Two electrons in a plane and a fixed charge of 1.5, antisymmetric: finding a lower bound with a short, complete proof

Electrons 1 and 2 move in the xy plane around a fixed nucleus of charge 1.5. Their distances from it are a and b, and from each other u, and ∇ acts on the coordinates of both. E is the lowest level with orbital angular momentum 0 whose spatial wave function is antisymmetric in 1 and 2 and even under y → −y. In atomic units
  H = −∇²/2 + V, with V = −3/(2a) − 3/(2b) + 1/u.
A large variational calculation gives E ≈ −4.5863 (computed), and the continuum for this symmetry starts at −4.5. The task is to prove a lower bound without a basis set.

Use Hylleraas's coordinates s = a + b, t = a − b and u. Let p = ab, and let c = (a² + b² − u²)/(2ab) be the cosine of the angle at the nucleus. So V = 1/u − 3s/(2p), and the configurations are |t| ≤ u ≤ s. The lowest state is unique and has no nodes beyond those that its symmetry forces, so it is χ times a function of s, t and u that is even in t, where χ = st. As ∇²χ = 0, ∇²(χf) = χΔf, where Δf = ∇²f + 2∇χ·∇f/χ. Then
  |∇s|² = 2, |∇t|² = 2, |∇u|² = 2, ∇s·∇t = 0, ∇s·∇u = s(1 − c)/u, ∇t·∇u = t(1 + c)/u, Δs = 4/s + s/p, Δt = 4/t − t/p, Δu = 6/u.

The local energy of φ = χ exp(−S) is
  W = Hφ/φ = V + ΔS/2 − |∇S|²/2.
For any state ψ of this form, integration by parts gives ⟨ψ|H − W|ψ⟩ = ∫|∇ψ − ψ∇φ/φ|²/2 ≥ 0, so E ≥ inf W (Barta's inequality). Here S must be finite inside the region. It may have cusps, but no kink across a surface, which would add a delta function to W. To be checked by hand, the proof must be short, so allow at most 40 terms in the numerator of W minus a constant, as one fraction in s, t and u. Limits are for ε → 0⁺. Proved bounds are rounded outwards.

A beam search adds simple terms to S one at a time, within that limit, with constants sized from the variational calculation. At each step it keeps up to three forms of S, judged by their gap to the computed E and the length of the numerator, and in all it tries about 110. The steps below retrace the start of the winning form, and show in hindsight that all but the last fall short of the final bound. Each new term is compared with others that are picked afterwards, from those that do clearly worse, or from the best few of those that are too long for the search.

Start with S = αs, for which
  W = 2α/s + 1/u − α² + (α − 3)s/(2p).
A search over simple configurations finds a few that bound inf W from above.
  At s = 1 + ε, t = 1, u = 1 (electron 2 at the nucleus, in line on the same side of the nucleus), εW tends to C₁ = α − 3, which must not be negative.
  At s = 1/ε, t = 0, u = 1/ε (both far away, in line on opposite sides of the nucleus), W tends to W₁ = −α².
So inf W ≤ W₁ + 5C₁ = −α² + 5α − 15 = −35/4 − (2α − 5)²/4. Whatever the coefficients, that is at most −8.7.

Some candidates for a term βf, with all the coefficients optimized (computed):
  f | terms in the numerator | best β | inf W
  st²/(s² + t²) | 14 | −0.87 | −7.5
  t²/(5 + s + u) | 65 | no gain (meaning under about 1% of what is left to gain)
  t²u/s² | 18 | −0.22 | −7.1
  t²/s | 8 | −0.39 | −5.5
Another candidate within the limit, ln(5 + a) + ln(5 + b), does better at this step. But the winning form has f = t²/s, for which Δf = 12/s − 3t²/(sp), so that S = αs + βt²/s.
The winning form has one more term, ln(3 + s), which raises inf W to about −5.16 (computed). But no short proof is found beyond this step, so stop here.
This step's optimum has α ≈ 1.83 and β ≈ −0.389. To leave room to round the coefficients, aim for E ≥ −5.7. The best bound proved along the way is E ≥ −5.2, with S = 3s/2 − t²/(2s) + 3 ln(3 + s)/2, but its proof is not short enough to check by hand.

Round the coefficients to fractions one at a time, optimizing the rest again. Repeat with larger denominators, and keep the shortest proof found. With S = 37s/20 − 23t²/(60s),
  ∂S/∂s = 37/20 + 23t²/(60s²)
  ∂S/∂t = −23t/(30s)
  ∂S/∂u = 0
  ΔS = 14/(5s) + 37s/(20p) + 23t²/(20sp)
Multiply W + 5.7 by D = 3600s⁴u(s² − t²), which is positive, one part at a time:
  D(V + 5.7) = 3600s⁶ − 21600s⁵u − 3600s⁴t² + 20520s⁶u − 20520s⁴t²u
  DΔS/2 = 18360s⁵u + 3240s³t²u
  D|∇S|²/2 = u(111s² + 23t²)²(s² − t²) + 2116s²t²u(s² − t²)
    = 12321s⁶u − 5099s⁴t²u − 6693s²t⁴u − 529t⁶u
  N = D(W + 5.7) = 3600s⁶ − 3240s⁵u − 3600s⁴t² + 3240s³t²u + 8199s⁶u − 15421s⁴t²u + 6693s²t⁴u + 529t⁶u
Take out squares, and factors that can't be negative in any configuration:
  N = 8s⁴(45 + 56u)(s² − t²) + 23u(337s² + 23t²)(s² − t²)² + 3240s³(s − u)(s² − t²)
In the final forms, every term is a product of squares and of factors that are nonnegative in the allowed ranges, so W ≥ −5.7 everywhere, and E ≥ −5.7.